Effective mass along ∇z from the ground state's density, in a base-centred monoclinic lattice with space group C2

In the infinite continuum, H = −∇² + (∇²√ρ)/√ρ has ground state √ρ, where

ρ = 1 − 0.1 C₁ + 0.15 C₂ + 0.5 C₃
C₁ = cos z
C₂ = cos x sin y
C₃ = cos(x − z) cos y

The coordinates are the phases of the reciprocal basis vectors, in which ∇² = ∂x² + 0.5∂x∂z + 1.25∂y² + 1.5∂z². For small k along ∇z the lowest band is φ|k|². Bound φ = m/m*, which is also a mean-field condensate's superfluid fraction at this density.

Bounds are rounded outwards (lower ones down, upper ones up). Percentages come from the printed numbers.

For periodic u, the state √ρ exp(iκ(z + u)) has energy κ²J, where J = ⟨ρ|∇(z + u)|²⟩ is a mean over the cell. The best u is exact to order κ², so φ = min J/1.5. Subdividing the cell proves 0.37 ≤ ρ ≤ 1.63, so φ ≥ 0.37. By Cauchy–Schwarz, any conserved current also gives a lower bound. A uniform one gives φ ≥ 1/⟨1/ρ⟩ ≥ 0.91. At fixed z, ρ averages to 1 − 0.1 cos z, so the best u(z) gives the harmonic mean of that, φ ≤ 0.995.

Any u has a residual r = ∇·ρ∇(z + u), and correcting it would lower J by exactly ⟨r (−∇·ρ∇)⁻¹ r⟩. Replacing ρ there by its extremes puts the minimum between J − R/0.37 and J − R/1.63, where R = ⟨r (−∇²)⁻¹ r⟩. These 14 waves are needed, with −∇²f = tf:

wave | t | mean square
f₁ = sin z | 1.5 | 1/2
f₂ = sin x sin y | 2.25 | 1/4
f₃ = sin(x − z) cos y | 3.25 | 1/4
f₄ = sin x cos y | 2.25 | 1/4
f₅ = sin(x − z) sin y | 3.25 | 1/4
f₆ = sin 2x | 4 | 1/2
f₇ = sin(x + z) sin y | 4.25 | 1/4
f₈ = sin 2z | 6 | 1/2
f₉ = sin 2y sin z | 6.5 | 1/4
f₁₀ = sin(x − 2z) cos y | 7.25 | 1/4
f₁₁ = sin(2x − 2z) | 8 | 1/2
f₁₂ = sin 2x cos 2y | 9 | 1/4
f₁₃ = sin(2x − z) sin 2y | 9.5 | 1/4
f₁₄ = sin(2x − 2z) cos 2y | 13 | 1/4

∇z·∇C₁ = −1.5 f₁, ∇z·∇C₂ = −0.25 f₂ and ∇z·∇C₃ = 1.25 f₃. So u = 0 has r = 0.15 f₁ − 0.0375 f₂ + 0.625 f₃ and R = 0.15²×(1/2)/1.5 + 0.0375²×(1/4)/2.25 + 0.625²×(1/4)/3.25 ≈ 0.03770, giving 0.932 ≤ φ ≤ 0.985. Next vary u in f₁, f₂ and f₃.

−∇·(C₁∇f₁) = (3/2) f₈
−∇·(C₂∇f₁) = −(5/8) f₅ + (7/8) f₇
−∇·(C₃∇f₁) = (1/8) f₄ − (11/8) f₁₀
−∇·(C₁∇f₂) = f₅ + (5/4) f₇
−∇·(C₂∇f₂) = (1/2) f₆ − (9/8) f₁₂
−∇·(C₃∇f₂) = (11/16) f₉ + (17/16) f₁₃
−∇·(C₁∇f₃) = f₄ + (9/4) f₁₀
−∇·(C₂∇f₃) = −(15/16) f₉ + (21/16) f₁₃
−∇·(C₃∇f₃) = f₁₁ + (13/8) f₁₄

With coefficients c₁, c₂ and c₃, J = 1.5 − 0.15 c₁ + 0.01875 c₂ − 0.3125 c₃ + 0.75 c₁² + 0.5625 c₂² + 0.8125 c₃². Near its minimum, u = 0.1 f₁ − 0.02 f₂ + 0.19 f₃ has J ≈ 1.46231 and
r = 0.0075 f₂ + 0.0075 f₃ + 0.01275 f₄ + 0.007375 f₅ + 0.0015 f₆ − 0.015625 f₇ + 0.015 f₈ + 0.03359375 f₉ + 0.1115 f₁₀ − 0.095 f₁₁ − 0.003375 f₁₂ − 0.02678125 f₁₃ − 0.154375 f₁₄.
Then R ≈ 0.00158 (its largest parts being 36% from f₁₁, 29% from f₁₄ and 27% from f₁₀), so 0.9720 ≤ φ ≤ 0.9743. The best u has the symmetry of ∇z·∇ρ, and all such waves up to a cutoff give:

symmetrized waves in u | J/1.5 ≤ | φ ≥ | φ ≤ | width/(1 − φ) | time
5 with t ≤ 3.25 | 0.9749 | 0.9720 | 0.9743 | 8.7% | 1 ms
13 with t ≤ 6.5 | 0.9748 | 0.9720 | 0.9742 | 8.4% | 0.9 ms
30 with t ≤ 11.5 | 0.97408 | 0.97308 | 0.97386 | 3.0% | 1 ms
67 with t ≤ 19.5 | 0.973671 | 0.973638 | 0.973664 | 0.099% | 1 ms
150 with t ≤ 34.25 | 0.9736587 | 0.9736529 | 0.9736574 | 0.017% | 7 ms
331 with t ≤ 57 | 0.97365620 | 0.97365593 | 0.97365614 | 0.00080% | 16 ms

So 1.02705663 ≤ m*/m ≤ 1.02705686. Second order in ρ − 1 gives 1 − 0.03770/1.5, which is provably too high, by about 4.6% of 1 − φ. Along ∇x, φ lies in [0.9859, 0.9860], so that direction is lighter. Along ∇y, φ lies in [0.9717, 0.9718], so that direction is heavier.

Changing the modulation gives:

ρ | second order | certified φ
1 − 0.05 C₁ + 0.075 C₂ + 0.25 C₃ | 0.9937 | [0.9936, 0.9937]
1 + 0.15 C₂ + 0.5 C₃ | 0.9799 | [0.9790, 0.9791]
1 − 0.1 C₁ + 0.5 C₃ | 0.9750 | [0.9738, 0.9739]
1 − 0.1 C₁ + 0.15 C₂ | 0.9949 | [0.9948, 0.9949]